Two-dimensional H⁻ in a cavity of radius 1.5: a lower bound from the local energy, built term by term

Electrons 1 and 2 move in the xy plane around a fixed nucleus of charge 1. Their distances from it are a and b, and from each other u, and ∇ acts on the coordinates of both. A hard wall confines them to a ≤ 1.5 and b ≤ 1.5. E is the ground-state energy. In atomic units
  H = −∇²/2 + V, with V = −1/a − 1/b + 1/u.
A large variational calculation gives E ≈ −1.52590 (computed). The task is to prove a lower bound without a basis set.

The configurations are |a − b| ≤ u ≤ a + b, with a ≤ 1.5 and b ≤ 1.5. The cosines of the triangle's angles at 1, 2 and the nucleus are c₁ = (a² + u² − b²)/(2au), c₂ = (b² + u² − a²)/(2bu) and c = (a² + b² − u²)/(2ab). The lowest state is unique and has no nodes, so it is a function of a, b and u that is symmetric in a and b. With Δ = ∇²,
  |∇a|² = 1, |∇b|² = 1, |∇u|² = 2, ∇a·∇b = 0, ∇a·∇u = c₁, ∇b·∇u = c₂, Δa = 1/a, Δb = 1/b, Δu = 2/u.

The local energy of φ = exp(−S) is
  W = Hφ/φ = V + ΔS/2 − |∇S|²/2.
For any state ψ of this form, integration by parts gives ⟨ψ|H − W|ψ⟩ = ∫|∇ψ − ψ∇φ/φ|²/2 ≥ 0, so E ≥ inf W (Barta's inequality). Here S must be finite inside the region. It may have cusps, but no kink across a surface, which would add a delta function to W. W is concave in the coefficients of S, so optimizing them is a convex problem with one constraint for each configuration, and only a few constraints are active. Adding a multiple of f to S changes W at the rate Δf/2 − ∇S·∇f. It can raise the best bound by at most its coefficient times the sum of these rates, weighted by the active constraints' Lagrange multipliers. Limits are for ε → 0⁺. Where W diverges, the constraint is that its leading coefficient is not negative, and the rates are those of that coefficient. The rates use the printed coefficients. Multipliers and optimized values are only computed. The multipliers add up to 1, apart from those where W diverges, and negligible ones are left out. “Proved” means that W ≥ the bound, with its denominators cleared, was verified rigorously for all configurations by Bernstein subdivision. Proved bounds are rounded down, and the gaps and their percentages come from the bounds and E as printed.

Start with S = α(a + b) + βu + γ(ln(2.25 − a²) + ln(2.25 − b²)), for which
  W = (α − 2)/(2a) + (α − 2)/(2b) + (β + 1)/u − β² − 2γ/(2.25 − a²) − 2γa²/(2.25 − a²)² − 2γ/(2.25 − b²) − 2γb²/(2.25 − b²)² − (α − 2γa/(2.25 − a²))²/2 − (α − 2γb/(2.25 − b²))²/2 − βc₁(α − 2γa/(2.25 − a²)) − βc₂(α − 2γb/(2.25 − b²)).
With γ = −0.1, β = −0.16 and α = 2, E ≥ −3.18 is proved, which leaves a gap of 1.7 to the computed E.
At the optimum, the active constraints are:
  (1) a = 1.126, b = 0.093, u = 1.033 (in line on the same side of the nucleus): multiplier 0.69
  (2) a = 1.06, b = 1.06, u = 1.52 (92° apart as seen from the nucleus): multiplier 0.31
Constraint (1) lies on a = b + ℓ, u = ℓ for some ℓ, where
  W = (α − 2)/(2b) + (β + 1)/ℓ − 8γ/((3 + 2b + 2ℓ)(3 − 2b − 2ℓ)) − 32γ(b + ℓ)²/((3 + 2b + 2ℓ)²(3 − 2b − 2ℓ)²) − 8γ/(9 − 4b²) − 32γb²/(9 − 4b²)² + (α − 2)/(2(b + ℓ)) − (α + β − 8γ(b + ℓ)/((3 + 2b + 2ℓ)(3 − 2b − 2ℓ)))²/2 − (α − β − 8γb/(9 − 4b²))²/2.

Each new term comes from a scan of simple ones, with constants sized from the variational wave function. Every candidate in turn is added, with all the coefficients roughly optimized, and one is picked by how much of the gap it closes, with a penalty for a long Δf. The other candidates shown are sampled afterwards, favouring those that gain, but leaving out any that beat it or nearly tie. Pairs of the candidates shown are tried too, though some may be skipped. A pair is kept only if it looks clearly better than those tried that include the term picked and have no tiny coefficient. The search also tries dropping a term that it added earlier, or changing any constant in it. These tries are reported only when they are adopted.

Round 1. About 120 candidates are tried for a term δf, including these:
  f = (a − b)²/(3 + a + b)³, Δf = 2(a − b)/(a(3 + a + b)³) − 2(a − b)/(b(3 + a + b)³) + 4/(3 + a + b)³ − 3(a − b)²/(a(3 + a + b)⁴) − 3(a − b)²/(b(3 + a + b)⁴) + 24(a − b)²/(3 + a + b)⁵.
  f = (a − u)²/(1 + a + u)³ + (b − u)²/(1 + b + u)³.
  f = ln(2 + a) + ln(2 + b), Δf = 1/(a(2 + a)) − 1/(2 + a)² + 1/(b(2 + b)) − 1/(2 + b)².
  f = (a − u)²/(0.5 + a + u)³ + (b − u)²/(0.5 + b + u)³.
  f = 1/(0.5 + a + u) + 1/(0.5 + b + u), Δf = −1/(a(0.5 + a + u)²) − 2/(u(0.5 + a + u)²) + 2(3 + 2c₁)/(0.5 + a + u)³ − 1/(b(0.5 + b + u)²) − 2/(u(0.5 + b + u)²) + 2(3 + 2c₂)/(0.5 + b + u)³.
  f = b²/(3 + a + u) + a²/(3 + b + u).
  f = u²/(1 + u), Δf = 8/(1 + u) − 10u/(1 + u)² + 4u²/(1 + u)³.
With all the coefficients optimized again:
  f | rates at (1), (2) | weighted sum | best δ | bound
  (a − b)²/(3 + a + b)³ | −0.11, 0.015 | −0.071 | −1.6 | −3.05
  (a − u)²/(1 + a + u)³ + (b − u)²/(1 + b + u)³ | −0.58, 0.060 | −0.38 | no gain (meaning under about 1% of what is left to gain)
  ln(2 + a) + ln(2 + b) | 0.85, −1.2 | 0.21 | 7.2 | −2.49
  (a − u)²/(0.5 + a + u)³ + (b − u)²/(0.5 + b + u)³ | −1.7, 0.10 | −1.1 | −0.026 | −3.08
  1/(0.5 + a + u) + 1/(0.5 + b + u) | −1.0, 1.1 | −0.35 | −0.20 | −3.05
  b²/(3 + a + u) + a²/(3 + b + u) | −0.76, −0.63 | −0.72 | −2.6 | −2.22
  u²/(1 + u) | 1.05, −1.69 | 0.20 | 0.92 | −3.00
Keep b²/(3 + a + u) + a²/(3 + b + u), so that S = α(a + b) + βu + γ(ln(2.25 − a²) + ln(2.25 − b²)) + δ(b²/(3 + a + u) + a²/(3 + b + u)).
With δ = −2.6, γ = −0.85, β = −0.25 and α = 2, E ≥ −2.23 is proved, which leaves a gap of 0.70.
At the optimum, the active constraints are:
  (1) a = 0.571, b = 0.096, u = 0.475 (in line on the same side of the nucleus): multiplier 0.53
  (2) a = 0.46, b = 0.44, u = 0.8 (125° apart as seen from the nucleus): multiplier 0.27
  (3) a = 1.09, b = 1.09, u = 2.18 (in line on opposite sides of the nucleus): multiplier 0.2
Constraint (3) lies on a = b, u = 2b, where
  W = (2α + β − 3)/(2b) + 4δ/(3 + 3b) − 6δb/(3 + 3b)² + 10δb²/(3 + 3b)³ − 16γ/(9 − 4b²) − 64γb²/(9 − 4b²)² − (α + β + 2δb/(3 + 3b) − 3δb²/(3 + 3b)² − 8γb/(9 − 4b²))².

Round 2. About 120 candidates are tried for a term ηf, including these:
  f = au/(a + u) + bu/(b + u).
  f = u²/(0.5 + a + b + u), Δf = 8/(0.5 + a + b + u) − u²/(a(0.5 + a + b + u)²) − u²/(b(0.5 + a + b + u)²) − 2u(5 + 2c₁ + 2c₂)/(0.5 + a + b + u)² + 4u²(2 + c₁ + c₂)/(0.5 + a + b + u)³.
  f = a²u + b²u, Δf = 2a²/u + 2b²/u + 8u + 4ac₁ + 4bc₂.
  f = a²/(2 + a) + b²/(2 + b), Δf = 4/(2 + a) − 5a/(2 + a)² + 2a²/(2 + a)³ + 4/(2 + b) − 5b/(2 + b)² + 2b²/(2 + b)³.
  f = au + bu, Δf = 2a/u + u/a + 2b/u + u/b + 2c₁ + 2c₂.
With all the coefficients optimized again:
  f | rates at (1), (2), (3) | weighted sum | best η | bound
  au/(a + u) + bu/(b + u) | 0.78, −1.3, −3.4 | −0.62 | −0.21 | −2.15
  u²/(0.5 + a + b + u) | 1.9, −0.72, −2.7 | 0.27 | 1.1 | −1.94
  a²u + b²u | 2.8, 1.7, −26 | −3.3 | −0.029 | −2.17
  a²/(2 + a) + b²/(2 + b) | 0.70, 0.16, −2.5 | −0.086 | −0.38 | −2.20
  au + bu | 3.0, −0.63, −20 | −2.6 | −0.080 | −2.14
Keep u²/(0.5 + a + b + u), so that S = α(a + b) + βu + γ(ln(2.25 − a²) + ln(2.25 − b²)) + δ(b²/(3 + a + u) + a²/(3 + b + u)) + ηu²/(0.5 + a + b + u).
With η = 1.14, δ = −2.5, γ = −0.89, β = −1 and α = 2.08, E ≥ −1.97 is proved, which leaves a gap of 0.44.
At the optimum, the active constraints are:
  (1) a = 0.57, b = 0.145, u = 0.425 (in line on the same side of the nucleus): multiplier 0.46
  (2) a = 0.46, b = 0.46, u = 0.92 (in line on opposite sides of the nucleus): multiplier 0.34
  (3) a = 1.09, b = 1.09, u = 2.18 (in line on opposite sides of the nucleus): multiplier 0.2
  (4) a = 0.5 + ε, b = ε, u = 0.5 (electron 2 at the nucleus, in line on the same side of the nucleus): εW → α/2 − δ/98 − η/18 − 1, multiplier 2.1
  (5) a = ε, b = ε, u = ε² (both at the nucleus, in the same direction from the nucleus): ε²W → β + 1, multiplier 0.19

Round 3. About 110 candidates are tried for a term ζf, including these:
  f = (a² − b²)²/(2 + u), Δf = 8a²/(2 + u) + 8b²/(2 + u) − 2(a² − b²)²/(u(2 + u)²) − 8ac₁(a² − b²)/(2 + u)² + 8bc₂(a² − b²)/(2 + u)² + 4(a² − b²)²/(2 + u)³.
  f = u²/(5 + a + b + u), Δf = 8/(5 + a + b + u) − u²/(a(5 + a + b + u)²) − u²/(b(5 + a + b + u)²) − 2u(5 + 2c₁ + 2c₂)/(5 + a + b + u)² + 4u²(2 + c₁ + c₂)/(5 + a + b + u)³.
  f = (a − u)²/(3 + a + u)³ + (b − u)²/(3 + b + u)³.
  f = abu, Δf = 2ab/u + au/b + bu/a + 2ac₂ + 2bc₁.
  f = u²/(3 + a + b), Δf = 8/(3 + a + b) − u²/(a(3 + a + b)²) − u²/(b(3 + a + b)²) − 4u(c₁ + c₂)/(3 + a + b)² + 4u²/(3 + a + b)³.
  f = (a − b)²/(0.3 + u)², Δf = 2(a − b)/(a(0.3 + u)²) − 2(a − b)/(b(0.3 + u)²) + 4/(0.3 + u)² − 4(a − b)²/(u(0.3 + u)³) + 8(a − b)(c₂ − c₁)/(0.3 + u)³ + 12(a − b)²/(0.3 + u)⁴.
  f = (b − u)/(0.5 + a) + (a − u)/(0.5 + b), Δf = 1/(b(0.5 + a)) − 2/(u(0.5 + a)) − (b − u)/(a(0.5 + a)²) + 2c₁/(0.5 + a)² + 2(b − u)/(0.5 + a)³ + 1/(a(0.5 + b)) − 2/(u(0.5 + b)) − (a − u)/(b(0.5 + b)²) + 2c₂/(0.5 + b)² + 2(a − u)/(0.5 + b)³.
With all the coefficients optimized again:
  f | rates at (1), (2), (3), (4), (5) | weighted sum | best ζ | bound
  (a² − b²)²/(2 + u) | 0.18, 0.58, 2.3, 0, 0 | 0.74 | 0.16 | −1.86
  u²/(5 + a + b + u) | 0.74, −0.35, −1.8, −0.0035, 0 | −0.15 | −0.48 | −1.90
  (a − u)²/(3 + a + u)³ + (b − u)²/(3 + b + u)³ | 0.125, −0.00910, −0.00812, −0.0142, 0 | 0.023 | 5.1 | −1.91
  abu | 0.083, 0.060, −15, 0.13, 0 | −2.7 | −0.047 | −1.86
  u²/(3 + a + b) | 1.3, −0.62, −3.4, −0.010, 0 | −0.31 | −0.24 | −1.90
  (a − b)²/(0.3 + u)² | −6.8, 1.3, 0.33, −0.78, 0 | −4.3 | −0.058 | −1.78
  (b − u)/(0.5 + a) + (a − u)/(0.5 + b) | −10, 3.9, 1.8, 0.5, −4 | −2.6 | −0.035 | −1.91
Keep (a − b)²/(0.3 + u)², so that S = α(a + b) + βu + γ(ln(2.25 − a²) + ln(2.25 − b²)) + δ(b²/(3 + a + u) + a²/(3 + b + u)) + ηu²/(0.5 + a + b + u) + ζ(a − b)²/(0.3 + u)².
With ζ = −0.06, η = 0.95, δ = −2, γ = −0.88, β = −0.953 and α = 2, E ≥ −1.79 is proved, which leaves a gap of 0.26.
At the optimum, the active constraints are:
  (1) a = 0.67, b = 0.26, u = 0.46 (29° apart as seen from the nucleus): multiplier 0.4
  (2) a = 0.6, b = 0.11, u = 0.71 (in line on opposite sides of the nucleus): multiplier 0.37
  (3) a = 1.14, b = 1.14, u = 2.28 (in line on opposite sides of the nucleus): multiplier 0.15
  (4) a = 0.54, b = 0.54, u = 0.23 (25° apart as seen from the nucleus): multiplier 0.08
  (5) a = ε + ε², b = ε², u = ε (both at the nucleus, in line on the same side of the nucleus): ε²W → α/2 − 1, multiplier 0.94

Round 4. About 70 candidates are tried for a term κf, including these:
  f = u²/(0.3 + u), Δf = 8/(0.3 + u) − 10u/(0.3 + u)² + 4u²/(0.3 + u)³.
  f = ln(1 + a² + b² + u²), Δf = 4(4 + 3a² + 3b²)/(1 + a² + b² + u²)².
  f = a²/(0.5 + a + b + u) + b²/(0.5 + a + b + u).
  f = (a² − b²)², Δf = 8a² + 8b².
With all the coefficients optimized again:
  f | rates at (1), (2), (3), (4), (5) | weighted sum | best κ | bound
  u²/(0.3 + u) | 2.73, −1.37, −5.69, 4.48, 0 | 0.09 | 0.046 | −1.774
  ln(1 + a² + b² + u²) | 2.2, −0.56, −4.5, 2.0, 0 | 0.16 | 0.061 | −1.771
  a²/(0.5 + a + b + u) + b²/(0.5 + a + b + u) | −0.19, 0.58, −1.1, −0.81, 0 | −0.091 | −0.16 | −1.768
  (a² − b²)² | 1.6, 0.54, 10, 2.3, 0 | 2.5 | 0.033 | −1.707
Keep (a² − b²)², so that S = α(a + b) + βu + γ(ln(2.25 − a²) + ln(2.25 − b²)) + δ(b²/(3 + a + u) + a²/(3 + b + u)) + ηu²/(0.5 + a + b + u) + ζ(a − b)²/(0.3 + u)² + κ(a² − b²)².
With κ = 0.033, ζ = −0.06, η = 0.95, δ = −2, γ = −0.92, β = −0.953 and α = 2.007, E ≥ −1.713 is proved, which leaves a gap of 0.19.

So far, S = 2.007(a + b) − 0.953u − 0.92(ln(2.25 − a²) + ln(2.25 − b²)) − 2(b²/(3 + a + u) + a²/(3 + b + u)) + 0.95u²/(0.5 + a + b + u) − 0.06(a − b)²/(0.3 + u)² + 0.033(a² − b²)²
gives E ≥ −1.713. The gap is 11% of the first one. Optimized, all the terms give −1.707, and leaving out one that was added earlier would give:
  without b²/(3 + a + u) + a²/(3 + b + u): −2.60
  without u²/(0.5 + a + b + u): −2.08
  without (a − b)²/(0.3 + u)²: −1.85

The search went further. Those steps are left out, as each gained little or was not proved, but they did lead to a better bound. The best one proved is E ≥ −1.692, which leaves a gap of 0.17, and comes from
  S = 2.01(a + b) − 0.963u − 0.905(ln(2.25 − a²) + ln(2.25 − b²)) − 1.8(b²/(3 + a + u) + a²/(3 + b + u)) + 0.96u²/(0.5 + a + b + u) − 0.06(a − b)²/(0.3 + u)² + 0.036(a² − b²)² − 0.04 ln(0.2 + a² + b²).